Proving Temple's hypothesis for ¹A₁, ³B₂ and ¹B₂ in Be₂H⁷⁺ (isosceles triangle with apex angle 45°, R = 0.8 bohr)

Two electrons move in the continuum around fixed nuclei: Be(1) and Be(2) are each a distance R from H, at an angle of 45°, where R = 0.8. In atomic units Ĥ = h₁ + h₂ + 1/r₁₂, with h = −∇²/2 − 4/r_Be(1) − 1/r_H − 4/r_Be(2). Energies omit the nuclear repulsion, 16/0.6123 + 2·4/0.8 ≈ 36.131. The point group is C2v, with Be(1) at (0, 0.31, −0.08), H at (0, 0, 0.66) and Be(2) at (0, −0.31, −0.08). In each of the sectors ¹A₁ (totally symmetric), ³B₂ (transforming like y) and ¹B₂, the levels are E₀ ≤ E₁ ≤ …, with each multiplet counted once. How much repulsion must a bound on E₁ keep for Temple's inequality to bound E₀?

Bounds are rounded outwards (lower ones and ρ down, upper ones up). Gaps and widths come from the printed numbers, and the gaps are rounded up.

For a normalized ψ of K symmetrized correlated Gaussians, λ = ⟨Ĥ⟩ is an upper bound and r = (Ĥ − λ)ψ is the residual. If λ < ρ ≤ E₁, then (Ĥ − E₀)(Ĥ − ρ) ≥ 0, which gives Temple's E₀ ≥ λ − ‖r‖²/(ρ − λ). Even with half its kinetic energy, h is certified to stay above −26. So with T the electrons' kinetic energy and any s > 0, Ĥ + c ≥ (T + s)/2 for c = 52 + s/2. Dividing the product by Ĥ + c discounts the residual's short wavelengths, and gives the weighted bound E₀ ≥ λ − μ(ρ + c)/(ρ − λ) for a certified μ ≥ 2⟨r|(T + s)⁻¹|r⟩. Both norms are rounded up far enough to cover the rounding of λ.

The states of h below −1.88 are counted by the eigenvalues above 1 of its Birman–Schwinger kernel. Expanding that in 1950 Sturmians, with a bound on the rest, shows that eigenvalue number 31 is at most 0.955, so there are only 30: 13×a₁ + 7×b₂ + 7×b₁ + 3×a₂. Gaussian orbitals |i⟩ approximate those, and 4×a₁ + 2×b₂ + a₂ + 2×b₁ more, marked °, allow for correlation. Bounds on their residuals prove h ≥ Σ eᵢ|i⟩⟨i| − 1.88(1 − P), where P projects on all 39. These are the main ones used below, with their radius about the centre of charge, their mean inverse distance from each kind of centre (which shows where they sit) and their e:

orbital | √⟨r²⟩ | ⟨1/r_Be(1)⟩ | ⟨1/r_H⟩ | e
1a₁ | 0.434 | 3.06 | 1.33 | −17.371
1b₂ | 0.556 | 2.96 | 1.20 | −12.236
2a₁ | 0.790 | 1.46 | 1.95 | −8.228
3a₁ | 1.1 | 1.22 | 0.90 | −6.353
2b₂ | 1.3 | 1.08 | 0.93 | −4.901
3b₂ | 1.3 | 1.00 | 0.82 | −4.511
6a₁ | 1.7 | 0.76 | 0.85 | −3.890
4b₂ | 2.5 | 0.58 | 0.54 | −2.676
12a₁ | 3.1 | 0.46 | 0.49 | −2.266
8b₂° | 1.3 | 2.08 | 1.19 | −0.904
9b₂° | 1.3 | 2.52 | 0.97 | −0.584
16a₁° | 1.5 | 1.76 | 1.23 | −0.445

Without repulsion a configuration has its bare energy, the sum of its e. A state with an electron outside P is only known to lie above −17.371 − 1.88 = −19.251, a ceiling on every bound from these orbitals. Bazley's projection restores part of the repulsion: by Cauchy–Schwarz, 1/r₁₂ is at least the operator that is (Q r₁₂ Q)⁻¹ on a set Q of configurations and 0 elsewhere, so that replacement lowers every level. A bound is set either by an eigenvalue of the matrix inside Q or by something left outside. Q starts from the lowest two configurations. Each later step adds the lowest one outside if that holds the bound down, and otherwise the one that gains most at that step. The first few give a certificate: with their bare energies D on a diagonal and a rounded matrix M ≥ Q r₁₂ Q, completing squares in D + M⁻¹ − x leaves as many negative ones as there are eigenvalues below x. That is done with the exact M⁻¹ and shown rounded, without terms under 0.0005, and rounding M and x can leave it a little below the table's row for the same configurations. The conclusions use each table's last row, and not these short certificates. Each table also shows how far below λ the two bounds on E₀ fall with that ρ, rounded up.

¹A₁ has 17·18/2 (a₁⊗a₁) + 9·10/2 (b₂⊗b₂) + 9·10/2 (b₁⊗b₁) + 4·5/2 (a₂⊗a₂) = 253 configurations. With K = 256 (91 s), λ = −32.46001915, ‖r‖² = 1.06, s = 10, c = 57 and μ = 2.43×10⁻⁶.

added to Q | its bare energy | ρ set by | ρ | ρ − λ | Temple gap | weighted gap
nothing |  | 1a₁ 2a₁ | −25.599 | 6.86101915 | 0.155 | 0.00001113
(1a₁)² | −17.371 − 17.371 = −34.742 | 1a₁ 2a₁ | −25.599 | 6.86101915 | 0.155 | 0.00001113
1a₁ 2a₁ | −17.371 − 8.228 = −25.599 | (1b₂)² | −24.472 | 7.98801915 | 0.133 | 0.00000990
(1b₂)² | −12.236 − 12.236 = −24.472 | Q's matrix | −24.347 | 8.11301915 | 0.131 | 0.00000979
1a₁ 6a₁ | −17.371 − 3.890 = −21.261 | Q's matrix | −24.305 | 8.15501915 | 0.130 | 0.00000975
1a₁ 16a₁° | −17.371 − 0.445 = −17.816 | Q's matrix | −24.274 | 8.18601915 | 0.130 | 0.00000972
1a₁ 12a₁ | −17.371 − 2.266 = −19.637 | Q's matrix | −24.242 | 8.21801915 | 0.129 | 0.00000969
all 253 |  | Q's matrix | −24.144 | 8.31601915 | 0.128 | 0.00000961

Dropping the repulsion already gives ρ > λ. For the first three, with x = −24.349:

rows of M | rows of M⁻¹, to four decimals | diagonal of D + M⁻¹ − x
0.553  −0.034  −0.139 | 1.9089  0.0828  0.3801 | −8.4841
−0.034  0.802  −0.004 | 0.0828  1.2505  0.0236 | 0.0005
−0.139  −0.004  0.699 | 0.3801  0.0236  1.5063 | 1.3833

The quadratic form is about −8.484(v₁ − 0.010v₂ − 0.045v₃)² + 1.400(v₃ + 0.020v₂)² + 0.0008v₂². Outside Q nothing is below 1a₁ 3a₁ at −23.724, so E₁ ≥ −24.349, against the table's −24.347.

³B₂ has 17·9 (a₁⊗b₂) + 9·4 (b₁⊗a₂) = 189 configurations. With K = 256 (87 s), λ = −28.1494236, ‖r‖² = 1.28, s = 10, c = 57 and μ = 3.14×10⁻⁶.

added to Q | its bare energy | ρ set by | ρ | ρ − λ | Temple gap | weighted gap
nothing |  | 1a₁ 2b₂ | −22.272 | 5.8774236 | 0.218 | 0.0000186
1a₁ 1b₂ | −17.371 − 12.236 = −29.607 | 1a₁ 2b₂ | −22.272 | 5.8774236 | 0.218 | 0.0000186
1a₁ 2b₂ | −17.371 − 4.901 = −22.272 | 1a₁ 3b₂ | −21.882 | 6.2674236 | 0.205 | 0.0000176
1a₁ 3b₂ | −17.371 − 4.511 = −21.882 | Q's matrix | −21.518 | 6.6314236 | 0.194 | 0.0000169
1a₁ 4b₂ | −17.371 − 2.676 = −20.047 | Q's matrix | −21.494 | 6.6554236 | 0.193 | 0.0000168
1a₁ 8b₂° | −17.371 − 0.904 = −18.275 | Q's matrix | −21.474 | 6.6754236 | 0.192 | 0.0000168
1a₁ 9b₂° | −17.371 − 0.584 = −17.955 | Q's matrix | −21.458 | 6.6914236 | 0.192 | 0.0000167
all 189 |  | Q's matrix | −21.433 | 6.7164236 | 0.191 | 0.0000167

Dropping the repulsion already gives ρ > λ. For the first three, with x = −21.519:

rows of M | rows of M⁻¹, to four decimals | diagonal of D + M⁻¹ − x
0.775  −0.107  0.046 | 1.3068  0.1020  −0.0412 | −6.7812
−0.107  1.341  −0.075 | 0.1020  0.7561  0.0408 | 0.0031
0.046  −0.075  1.274 | −0.0412  0.0408  0.7888 | 0.4258

The quadratic form is about −6.781(v₁ − 0.015v₂ + 0.006v₃)² + 0.426(v₃ + 0.094v₂)² + 0.0009v₂². Outside Q nothing is below 1b₂ 2a₁ at −20.464, so E₁ ≥ −21.519, against the table's −21.518.

¹B₂ has 17·9 (a₁⊗b₂) + 9·4 (b₁⊗a₂) = 189 configurations. With K = 256 (82 s), λ = −26.9963894, ‖r‖² = 1.25, s = 10, c = 57 and μ = 6.66×10⁻⁶.

added to Q | its bare energy | ρ set by | ρ | ρ − λ | Temple gap | weighted gap
nothing |  | 1a₁ 2b₂ | −22.272 | 4.7243894 | 0.265 | 0.0000490
1a₁ 1b₂ | −17.371 − 12.236 = −29.607 | 1a₁ 2b₂ | −22.272 | 4.7243894 | 0.265 | 0.0000490
1a₁ 2b₂ | −17.371 − 4.901 = −22.272 | 1a₁ 3b₂ | −21.882 | 5.1143894 | 0.245 | 0.0000458
1a₁ 3b₂ | −17.371 − 4.511 = −21.882 | Q's matrix | −21.496 | 5.5003894 | 0.228 | 0.0000430
1a₁ 4b₂ | −17.371 − 2.676 = −20.047 | Q's matrix | −21.468 | 5.5283894 | 0.227 | 0.0000429
1a₁ 8b₂° | −17.371 − 0.904 = −18.275 | Q's matrix | −21.441 | 5.5553894 | 0.226 | 0.0000427
1a₁ 9b₂° | −17.371 − 0.584 = −17.955 | Q's matrix | −21.419 | 5.5773894 | 0.225 | 0.0000425
all 189 |  | Q's matrix | −21.370 | 5.6263894 | 0.223 | 0.0000422

Dropping the repulsion already gives ρ > λ. For the first three, with x = −21.498:

rows of M | rows of M⁻¹, to four decimals | diagonal of D + M⁻¹ − x
0.496  −0.132  0.057 | 2.0790  0.2011  −0.0816 | −6.0300
−0.132  1.334  −0.075 | 0.2011  0.7716  0.0366 | −0.0024
0.057  −0.075  1.268 | −0.0816  0.0366  0.7945 | 0.4105

The quadratic form is about −6.030(v₁ − 0.033v₂ + 0.014v₃)² + 0.412(v₃ + 0.082v₂)² + 0.0015v₂². Outside Q nothing is below 1b₂ 2a₁ at −20.464, so E₁ ≥ −21.498, against the table's −21.496.

Below, E₀ is enclosed by λ and the smallest gap. Separate Ritz calculations bound E₁ from above. The width of E₀'s enclosure is given relative to the ionization energy (the ion's ground energy, from a separate trial function, less this level's upper bound: −17.368 + 32.460 = 15.092 for ¹A₁, −17.368 + 28.149 = 10.781 for ³B₂, −17.368 + 26.996 = 9.628 for ¹B₂).

sector | leading configurations of E₀ → E₁ (uncertified) | E₀ | width | E₁ | E₁ − E₀
¹A₁ | (1a₁)² (99%) → 1a₁ 2a₁ (98%) | [−32.46002876, −32.46001915] | 0.000064% | [−24.144, −24.074] | [8.316, 8.387]
³B₂ | 1a₁ 1b₂ (over 99%) → 1a₁ 2b₂ (97%) | [−28.1494403, −28.1494236] | 0.00015% | [−21.433, −21.407] | [6.716, 6.743]
¹B₂ | 1a₁ 1b₂ (98%) → 1a₁ 2b₂ (96%) | [−26.9964316, −26.9963894] | 0.00044% | [−21.37, −21.309] | [5.626, 5.688]

The second Ritz value of ψ's Gaussians, −23.997 in ¹A₁, −21.319 in ³B₂ and −21.217 in ¹B₂, is above E₁ and would be a false ρ. The lowest triplet is ³B₂, as the same methods give ³A₁ ≥ −24.360, ³B₁ ≥ −23.742 and ³A₂ ≥ −20.934.